Closed-walk bounds for the Γ-matrix Kitaev model on the pendant-spin PtS net, K = (2, 3, 2)

Spins 3/2, each with five anticommuting Hermitian matrices Γ that square to 1, sit on the infinite PtS net with one extra site hanging from every site. Its 3D cell has eight sites (A1, A2, B1, B2, C1, C2, D1, D2), and B1(0,1,0) is B1 shifted by (0,1,0) cells. Each cell's twelve bonds form three symmetry classes:
class 1, K₁ = 2: A1–B1, A1–B1(0,1,0), A1–B2, A1–B2(0,1,0), A2–B1, A2–B1(1,0,0), A2–B2(0,0,−1), A2–B2(1,0,−1) (making a connected net)
class 2, K₂ = 3: A1–C2, A2–C1 (to the pendant sites, making dimers)
class 3, K₃ = 2: B1–D1, B2–D2 (to the pendant sites, making dimers)
A site uses a different Γ for each of its bonds in H = Σ K ΓᵢΓⱼ. Bound the ground-state energy per site, e, without assuming a flux sector.

Bounds are rounded outwards (lower ones down, upper ones up). Gaps come from the printed bounds.

Kitaev's mapping turns H into free Majorana fermions with conserved bond signs uᵢⱼ = −uⱼᵢ = ±1. For the best signs, e = −⟨|ε|⟩/2, averaged over the eigenvalues ε of Mᵢⱼ = iKuᵢⱼ. Row sums show |ε| ≤ 11. The moments μₙ = ⟨εⁿ⟩ count closed walks, and odd loops cancel against their reverses. Let w₁ be the mean product of iu around these loops, from −1 (π flux) to 1:
w₁: A1–B1(0,1,0)–A1(0,1,0)–B2(0,1,0), two squares a cell
With ΣK² = 25 at A1, 20 at B1, 9 at C1 and 4 at D1,
  μ₂ = 29/2
  μ₄ = 961/2 + 32w₁
  μ₆ = 39497/2 + 3552w₁
  μ₈ = 1785953/2 + 276672w₁ + 11264v
where −1 ≤ v ≤ 1 averages the 18 further loops a cell that 8 steps can trace.

Cauchy–Schwarz gives e ≥ −√μ₂/2 ≥ −1.9040. An even polynomial that touches t = |ε| from above at 5/2 and 13/2 uses more:
  1643525 + 386364t² − 7248t⁴ + 64t⁶ − 1516320t = (2t − 5)²(2t − 13)²(389 + 72t + 4t²) ≥ 0.
Averaging gives 1516320⟨|ε|⟩ ≤ 5027043 − 4608w₁, which is at most 5031651, at w₁ = −1. So e ≥ −1677217/1010880 > −1.6592.

For a trial sector, take u = 1 along each bond as listed, but −1 on A1–B1(0,1,0), A2–B2(1,0,−1), A1(0,0,1)–B1(0,1,1) and A2(0,0,1)–B1(0,0,1), repeated by (1,0,0), (0,1,1) and (0,1,−1). Then w₁ = −1, and this sector has μ₄ = 897/2 and μ₆ = 32393/2. Hölder's inequality gives e ≤ −√(μ₂³/μ₄)/2 ≤ −1.3035, and polynomials under |ε| of degree 8, 12 and 32 give −1.4550, −1.5137 and −1.5826. An uncertified band sum is −1.5851.

Any even polynomial above |ε| on [0, 11] bounds e from below once every loop is given its worst flux. A linear program picks one of each degree, and Sturm's theorem checks it. The last two columns describe the uncertified optimum, and like the gap they use the loop relations.
degree | loop types | e ≥ | with loop relations | relative gap to −1.5826 | touches at t | w₁
2 | 0 | −1.9040 | −1.9040 | 20% | 3.8 | –
4 | 1 | −1.8281 | −1.8281 | 16% | 3.5, 11.0 | −1
6 | 1 | −1.6541 | −1.6541 | 4.5% | 2.2, 6.6 | 0.17
8 | 7 | −1.6441 | −1.6434 | 3.8% | 2.1, 6.4, 11.0 | 0
10 | 13 | −1.6165 | −1.6120 | 1.9% | 1.7, 5.4, 7.2 | −0.42
12 | 65 | −1.6121 | −1.6061 | 1.5% | 1.6, 5.1, 7.0, 11.0 | −0.34
14 | 213 | −1.6019 | −1.5962 | 0.86% | 1.4, 4.4, 6.2, 7.6 | −0.88
The 8778 loop relations at degree 14 are among the linear inequalities that follow when two loops' signs fix that of a third.

The best lower bound is the table's entry for degree 14 with loop relations, from a separate polynomial that isn't printed. So −1.5962 ≤ e ≤ −1.5826. The 0.0136 between the bounds is too wide for this energy argument to fix the sign of w₁.